A sum of squares for spinless fermions on a square pyramid

The c are fermion operators, and n = c†c. There are N particles. Enclose the lowest eigenvalue E₀ of
  (a) H = −n₁n₂ − n₁n₄ − n₁n₅ − n₂n₃ − n₂n₅ − n₃n₄ − n₃n₅ − n₄n₅ − (c†₁c₂ + c†₁c₄ + c†₁c₅ + c†₂c₃ + c†₂c₅ + c†₃c₄ + c†₃c₅ + c†₄c₅ + h.c.); N = 3
  (b) H = −n₁n₂ − n₁n₄ − n₁n₅ − n₂n₃ − n₂n₅ − n₃n₄ − n₃n₅ − n₄n₅ − (c†₁c₂ + c†₁c₄ + 2c†₁c₅ + c†₂c₃ + 2c†₂c₅ + c†₃c₄ + 2c†₃c₅ + 2c†₄c₅ + h.c.); N = 2

Bounds are rounded outwards (lower ones down, upper ones up). Unless stated otherwise, percentages come from the rounded numbers as printed.

(a) The aim is to write the energy as a constant plus squares A†A, whose means cannot be negative. H is unchanged by complex conjugation and the site permutations (1 2 3 4) and (1 3). Average the ground state over the group that these generate, and write ≃ between operators that then have equal means. Then H ≃ −8c†₁c₂ − 8c†₁c₅ − 4n₁n₂ − 4n₁n₅. Take
  A₁ = 2c†₁ + 5n₁c†₄ + 2n₁c†₅ + 4n₄c†₁ + 2n₄c†₅
    A₁†A₁ = 4 + 25n₁ + 36n₄ − 49n₁n₄ − 4n₁n₅ − 4n₄n₅ − 8n₁n₄n₅ − (30c†₁c₄ + 4c†₁c₅ + 20n₁c†₄c₅ + 20n₄c†₁c₅ + h.c.) ≃ 4 + 61n₁ − 60c†₁c₂ − 8c†₁c₅ − 49n₁n₂ − 8n₁n₅ − 80n₁c†₂c₅ − 8n₁n₂n₅
  A₂ = 6 − 5n₄ − n₅ − 4c†₁c₅ − 4c†₂c₅ − 5c†₃c₄ − 4c†₅c₁ + 4c†₅c₂ − 2c†₅c₃ − 2c†₅c₄ (a G condition, as squares of one-body operators are called)
    A₂†A₂ = 36 + 16n₁ + 16n₂ + 4n₃ − 6n₄ + 21n₅ − 32n₁n₅ − 32n₂n₅ − 25n₃n₄ − 4n₃n₅ + 6n₄n₅ − (16c†₁c₂ − 8c†₁c₃ − 8c†₁c₄ + 44c†₁c₅ + 8c†₂c₃ + 8c†₂c₄ + 4c†₂c₅ + 26c†₃c₄ + 10c†₃c₅ + 10c†₄c₅ − 40n₄c†₁c₅ + 8n₅c†₁c₃ + 8n₅c†₁c₄ − 8n₅c†₂c₃ − 8n₅c†₂c₄ − n₅c†₃c₄ + 20c†₁c†₃c₅c₄ + 20c†₁c†₄c₅c₃ − 20c†₂c†₃c₅c₄ + 20c†₂c†₄c₅c₃ + h.c.) ≃ 36 + 30n₁ + 21n₅ − 84c†₁c₂ − 136c†₁c₅ − 25n₁n₂ − 62n₁n₅ + 80n₁c†₂c₅ + 2n₅c†₁c₂
  (Σn − 3) ≃ −3 + 4n₁ + n₅, whose mean is 0
Let W = A₁†A₁ + A₂†A₂ − 23(Σn − 3), and compare it with the energy term by term:
operator | coefficient in W | in 18H
c†₁c₂ | −60 − 84 = −144 | −144
c†₁c₅ | −8 − 136 = −144 | −144
n₁n₂ | −49 − 25 = −74 | −72
n₁n₅ | −8 − 62 = −70 | −72
n₁ | 61 + 30 − 23·4 = −1 | 0
n₁c†₂c₅ | −80 + 80 = 0 | 0
n₁n₂n₅ | −8 | 0
n₅ | 21 − 23 = −2 | 0
n₅c†₁c₂ | 2 | 0
1 | 4 + 36 − 23·(−3) = 109 | 0
So 18H ≃ W − 109 + n₁ + 2n₅ + 2n₁n₂ − 2n₁n₅ − 2n₅c†₁c₂ + 8n₁n₂n₅. As ⟨W⟩ ≥ 0 and products of n's have means in [0, 1] and the other terms in [−½, ½], E₀ ≥ (−109 − 2 − 1)/18 = −56/9 ≥ −6.2223.

For an upper bound, take the state (unnormalized; a ket lists its sites' occupations, and its own creation operators stand in the order of those sites):
  4|11100⟩ + 4|11010⟩ + 3|11001⟩ + 4|10110⟩ − 3|10011⟩ + 4|01110⟩ + 3|01101⟩ + 3|00111⟩ on sites 1, 2, 3, 4 and 5, with ⟨c†₁c₂⟩ = ⟨c†₁c₄⟩ = ⟨c†₂c₃⟩ = ⟨c†₃c₄⟩ = 4/25, ⟨c†₁c₅⟩ = ⟨c†₂c₅⟩ = ⟨c†₃c₅⟩ = ⟨c†₄c₅⟩ = 6/25, ⟨n₁n₂⟩ = ⟨n₁n₄⟩ = ⟨n₂n₃⟩ = ⟨n₃n₄⟩ = 41/100, ⟨n₁n₅⟩ = ⟨n₂n₅⟩ = ⟨n₃n₅⟩ = ⟨n₄n₅⟩ = 9/50
This gives −8·(4/25) − 8·(6/25) = −16/5 from the hopping and −4·(41/100) − 4·(9/50) = −59/25 from the interaction. So ⟨H⟩ = −5.56.

Hence −6.2223 ≤ E₀ ≤ −5.56, a gap of 21% of the energy that the trial state gains by hopping (3.2). Numerically (uncertified) E₀ ≈ −5.5616, so the lower bound has over 99% of the slack. Of the unrounded lower bound's slack in the ground state, in shares rounded to add up, the squares in turn hold 7%, 46%, and the leftover terms 47%.

(b) Average as before. Then H ≃ −8c†₁c₂ − 16c†₁c₅ − 4n₁n₂ − 4n₁n₅. Take
  A₁ = 3c†₂ + 7n₂c†₃ + 5n₂c†₅ + 4n₃c†₂ + 3n₅c†₂
    A₁†A₁ = 9 + 65n₂ + 40n₃ + 27n₅ − 89n₂n₃ − 52n₂n₅ + 24n₃n₅ − 24n₂n₃n₅ − (49c†₂c₃ + 30c†₂c₅ + 35n₂c†₃c₅ + 20n₃c†₂c₅ + 21n₅c†₂c₃ + h.c.) ≃ 9 + 105n₁ + 27n₅ − 98c†₁c₂ − 60c†₁c₅ − 89n₁n₂ − 28n₁n₅ − 110n₁c†₂c₅ − 42n₅c†₁c₂ − 24n₁n₂n₅
  A₂ = 5c†₂c₁ + 5c†₂c₃ − 6c†₂c₅ (a G condition)
    A₂†A₂ = 25n₁ + 25n₃ + 36n₅ − 25n₁n₂ − 25n₂n₃ − 36n₂n₅ + (25c†₁c₃ − 30c†₁c₅ − 30c†₃c₅ − 25n₂c†₁c₃ + 30n₂c†₁c₅ + 30n₂c†₃c₅ + h.c.) ≃ 50n₁ + 36n₅ + 50c†₁c₃ − 120c†₁c₅ − 50n₁n₂ − 36n₁n₅ + 120n₁c†₂c₅ − 50n₂c†₁c₃
  A₃ = 2 + 4n₁ − 2n₃ − 4c†₁c₅ − 5c†₂c₃ − 6c†₅c₃ + c†₅c₄ (a G condition)
    A₃†A₃ = 4 + 32n₁ + 57n₃ + n₄ + 16n₅ − 16n₁n₃ − 16n₁n₅ − 25n₂n₃ − 36n₃n₅ − n₄n₅ − (24c†₁c₅ + 10c†₂c₃ + 6c†₃c₄ + 12c†₃c₅ − 2c†₄c₅ + 20n₁c†₂c₃ + 24n₁c†₃c₅ − 4n₁c†₄c₅ − 8n₃c†₁c₅ + 30n₃c†₂c₅ + 2n₃c†₄c₅ − 6n₅c†₃c₄ + 20c†₁c†₃c₅c₂ + 5c†₂c†₄c₅c₃ + h.c.) ≃ 4 + 90n₁ + 16n₅ − 32c†₁c₂ − 68c†₁c₅ − 25n₁n₂ − 16n₁n₃ − 53n₁n₅ − 40n₁c†₂c₃ − 56n₁c†₂c₅ − 32n₁c†₃c₅ + 12n₅c†₁c₂
  A₄ = 6c†₁c†₃ + 5c†₂c†₃ − 5c†₃c†₄ − 8c†₃c†₅ (a Q condition, as squares of pairs c†c† are called)
    A₄†A₄ = 150 − 36n₁ − 25n₂ − 150n₃ − 25n₄ − 64n₅ + 36n₁n₃ + 25n₂n₃ + 25n₃n₄ + 64n₃n₅ − (30c†₁c₂ + 30c†₁c₄ + 48c†₁c₅ + 25c†₂c₄ + 40c†₂c₅ + 40c†₄c₅ − 30n₃c†₁c₂ − 30n₃c†₁c₄ − 48n₃c†₁c₅ − 25n₃c†₂c₄ − 40n₃c†₂c₅ − 40n₃c†₄c₅ + h.c.) ≃ 150 − 236n₁ − 64n₅ − 120c†₁c₂ − 50c†₁c₃ − 256c†₁c₅ + 50n₁n₂ + 36n₁n₃ + 64n₁n₅ + 120n₁c†₂c₃ + 160n₁c†₂c₅ + 96n₁c†₃c₅ + 50n₂c†₁c₃
  (Σn − 2) ≃ −2 + 4n₁ + n₅, whose mean is 0
Let W = A₁†A₁ + A₂†A₂ + 3A₃†A₃ + A₄†A₄ − 47(Σn − 2):
operator | in W | in 40H
c†₁c₂ | −98 + 3·(−32) − 120 = −314 | −320
c†₁c₅ | −60 − 120 + 3·(−68) − 256 = −640 | −640
n₁n₂ | −89 − 50 + 3·(−25) + 50 = −164 | −160
n₁n₅ | −28 − 36 + 3·(−53) + 64 = −159 | −160
n₁ | 105 + 50 + 3·90 − 236 − 47·4 = 1 | 0
n₅ | 27 + 36 + 3·16 − 64 − 47 = 0 | 0
n₁n₂n₅ | −24 | 0
n₁c†₂c₅ | −110 + 120 + 3·(−56) + 160 = 2 | 0
n₅c†₁c₂ | −42 + 3·12 = −6 | 0
c†₁c₃ | 50 − 50 = 0 | 0
n₂c†₁c₃ | −50 + 50 = 0 | 0
n₁n₃ | 3·(−16) + 36 = −12 | 0
n₁c†₂c₃ | 3·(−40) + 120 = 0 | 0
n₁c†₃c₅ | 3·(−32) + 96 = 0 | 0
1 | 9 + 3·4 + 150 − 47·(−2) = 265 | 0
So 40H ≃ W − 265 − n₁ − 6c†₁c₂ + 4n₁n₂ + 12n₁n₃ − n₁n₅ − 2n₁c†₂c₅ + 6n₅c†₁c₂ + 24n₁n₂n₅. Thus E₀ ≥ (−265 − 1 − 3 − 1 − 1 − 3)/40 = −6.85.

For an upper bound, take the state:
  4|11000⟩ + 7|10100⟩ + 4|10010⟩ + 6|10001⟩ + 4|01100⟩ − 4|00110⟩ − 6|00101⟩ on sites 1, 2, 3, 4 and 5, with ⟨c†₁c₂⟩ = ⟨c†₁c₄⟩ = ⟨c†₂c₃⟩ = ⟨c†₃c₄⟩ = 28/185, ⟨c†₁c₅⟩ = ⟨c†₃c₅⟩ = 42/185, ⟨c†₂c₅⟩ = ⟨c†₄c₅⟩ = 48/185, ⟨n₁n₂⟩ = ⟨n₁n₄⟩ = ⟨n₂n₃⟩ = ⟨n₃n₄⟩ = 16/185, ⟨n₁n₅⟩ = ⟨n₃n₅⟩ = 36/185, ⟨n₂n₅⟩ = ⟨n₄n₅⟩ = 0
This gives −8·(28/185) − 8·(42/185) − 8·(48/185) = −944/185 from the hopping and −4·(16/185) − 2·(36/185) = −136/185 from the interaction. So ⟨H⟩ = −216/37 ≤ −5.8378.

Hence −6.85 ≤ E₀ ≤ −5.8378, a gap of 20% of the energy that the trial state gains by hopping (5.103). Numerically E₀ ≈ −5.8399, so the lower bound has over 99% of the slack. The squares hold 37%, under 1%, 39%, 1%, and the leftover terms 23%.